Ground-state conditions on ⟨ZZ⟩ for the transverse-field Ising ferromagnet on the ruby lattice with the short diagonals of its hexagons, J = (−1, −1, −1), h = 2

Spins 1/2 with Pauli matrices X, Y, Z sit on the infinite ruby lattice with the short diagonals of its hexagons. Its 2D cell has six sites (A1 to A6), and A2(1,0) is A2 shifted by (1,0) cells. Each cell's 18 bonds form three symmetry classes:
class 1, J₁ = −1: A1–A2(1,0), A1–A4(1,−1), A2–A4(0,−1), A3–A5(0,−1), A3–A6(1,−1), A5–A6(1,0) (making triangles)
class 2, J₂ = −1: A1–A3, A1–A5, A2–A3, A2–A6, A4–A5, A4–A6 (making hexagons)
class 3, J₃ = −1: A1–A2, A1–A4, A2–A4, A3–A5, A3–A6, A5–A6 (short diagonals, making triangles)
H = Σ J ZᵢZⱼ − h Σ Xᵢ counts each bond once, with h = 2. Bound z₁, the mean of ⟨ZZ⟩ over the class-1 bonds, from both sides, for every periodic state that has the least energy per site, e.

Bounds and ranges are rounded outwards (lower ends down, upper ends up). Widths and percentages come from the printed numbers.

Let z₁, z₂, z₃ be the means of ⟨ZZ⟩ over each class and x that of ⟨X⟩ over the sites. Then e = −z₁ − z₂ − z₃ − 2x. A ground state is stationary, ⟨[H, O]⟩ = 0 for any local O. It is also stable, ⟨P†[H, P]⟩ ≥ 0, as no local operator P can lower its energy (Bratteli–Kishimoto–Robinson). Both conditions are linear in the state, so they survive averaging over symmetries.

Call A1 site 0 and its neighbours A2(1,0), A4(1,−1), A3, A5, A2, A4 sites 1 to 6. Then
  [H, Z₀]/2i = 2Y₀
  [H, Y₀]/2i = −2Z₀ + X₀Z₁ + X₀Z₂ + X₀Z₃ + X₀Z₄ + X₀Z₅ + X₀Z₆
For P = aZ₀ + ibY₀, stability reads a²(2x) + 2ab(2) + b²(2x + 2z₁ + 2z₂ + 2z₃) ≥ 0 for all real a and b. So x > 0 and, since |⟨ZZ⟩| ≤ 1, the determinant gives 2x² + 6x ≥ 2. That alone proves x ≥ 0.302.
Stationarity of Y₀Z₁, with equivalent strings merged, is
  x + 2⟨Y₀Y₁⟩ − 2z₁ + ⟨X₀Z₁Z₂⟩ + ⟨X₀Z₁Z₃⟩ + ⟨X₀Z₁Z₄⟩ + ⟨X₀Z₁Z₅⟩ + ⟨X₀Z₁Z₆⟩ = 0.

Any state bounds e from above. These repeat a unit along the given cell vectors, perhaps with commuting or disjoint gates on top, so that interval arithmetic can evaluate them on the infinite lattice.
optimized unit | repeated by | e ≤
six unentangled spins | (1,0) (0,1) | −3.3333
six spins with 18 commuting gates exp(−iθSᶻSᶻ), one a bond, in local axes | (1,0) (0,1) | −3.3352
two 12-site clusters | (2,−2) (1,1) | −3.3347
one 12-site cluster joined by four 3-site gates | (1,0) (1,−2) | −3.3352

The matrix ⟨P†Q⟩ over any list of operators is positive semidefinite in every state. A ground state averaged over symmetries keeps its energy, so entries can be equated under translations and 12 point operations, and many vanish or coincide by spin symmetries and time reversal. Optimizing over the remaining entries, or moments, is a semidefinite program, whose dual certificate is verified in interval arithmetic. The list is centred on A1, with 1 included, and reach is the sum of an operator's sites' distances from the centre, in bonds. This positivity uses X, Y, Z to reach 3 (141); H's own bond strings to reach 3 (31); other Pauli strings on bonds to reach 2 (88). Stability uses X, Y, Z to reach 1 (21); bond strings to reach 1 (54). The equations come from those short products O of two listed operators whose commutator needs no new moment. Each row minimizes and maximizes z₁, and also e where no trial energy is assumed.
row | constraints | moments | equations | z₁ | width, of the possible 2 | e | seconds for z₁
1 | positivity, and e at most the unentangled state's | 1233 | 0 | 0.854 to 0.911 | 2.9% | ≥ −3.3382 | 4
2 | positivity, and e at most the best trial state's | 1233 | 0 | 0.861 to 0.906 | 2.3% | ≥ −3.3382 | 3
3 | positivity and stationarity, with no trial state | 1233 | 29 | −0.334 to 0.914 | 62% | −3.3380 to 2.3136 | 3
4 | row 3, and stability for P on one site | 1233 | 29 | −0.242 to 0.890 | 57% | −3.3380 to −2.0390 | 4
5 | row 3, and stability for sums of one-site operators | 1233 | 29 | −0.219 to 0.889 | 55% | −3.3380 to −2.1921 | 4
6 | row 5, with bond strings in those sums | 1363 | 59 | −0.092 to 0.888 | 49% | −3.3377 to −2.3447 | 5
7 | row 6 without stationarity | 1363 | 0 | −0.136 to 0.888 | 51% | −3.3381 to −2.3011 | 5
8 | row 6, and e at most the best trial state's | 1363 | 59 | 0.879 to 0.888 | 0.45% | ≥ −3.3377 | 5
9 | row 8 with longer lists | 3574 | 242 | 0.883 to 0.888 | 0.25% | ≥ −3.3364 | 72

Row 9 takes H's own bond strings to reach 4 (46); other Pauli strings on bonds to reach 3 (248) for positivity and X, Y, Z to reach 2 (66) for stability. The trial energy alone (row 2) leaves a window of 0.045, stability and stationarity alone (row 6) leave 0.98, and together (row 8) they leave 0.009. With no wavefunction at all, the conditions prove e ≤ −2.3447, which is weaker than even the unentangled state.

The rows' certificates aren't printed. Row 9 gives the best lower bound on e, and a trial state the best upper one. So −3.3364 ≤ e ≤ −3.3352. Quantum Monte Carlo on 864 sites at temperature 1/10 gives an uncertified −3.3354 ± 0.0007.
The result is 0.883 ≤ z₁ ≤ 0.888, from row 9. The unentangled state has 0.889, which is ruled out, and the best trial state has 0.887. Row 8 also bounds other symmetry-averaged means:
mean | proved range
z₂ | 0.880 to 0.888
z₃ | 0.880 to 0.888
x | 0.337 to 0.346
ZZ on A1–A6(1,0) (2 steps apart) | 0.877 to 0.887
ZZ on A1–A3(1,0) (2 steps apart) | 0.876 to 0.887
ZZ on A1–A6(2,−1) (3 steps apart) | 0.871 to 0.887

At other fields, row 6 needs no trial state to give:
h | z₁ | e | width of e's range, relative to its lower end
0.5 | −0.329 to 0.994 | −3.0209 to −0.8195 | 73%
1 | −0.314 to 0.973 | −3.0837 to −1.3860 | 55%
1.5 | −0.270 to 0.937 | −3.1890 to −1.9066 | 40%
2.5 | 0.041 to 0.823 | −3.5307 to −2.8039 | 21%
3 | 0.109 to 0.742 | −3.7694 to −3.2700 | 13%
4 | 0.134 to 0.530 | −4.3907 to −4.2142 | 4.0%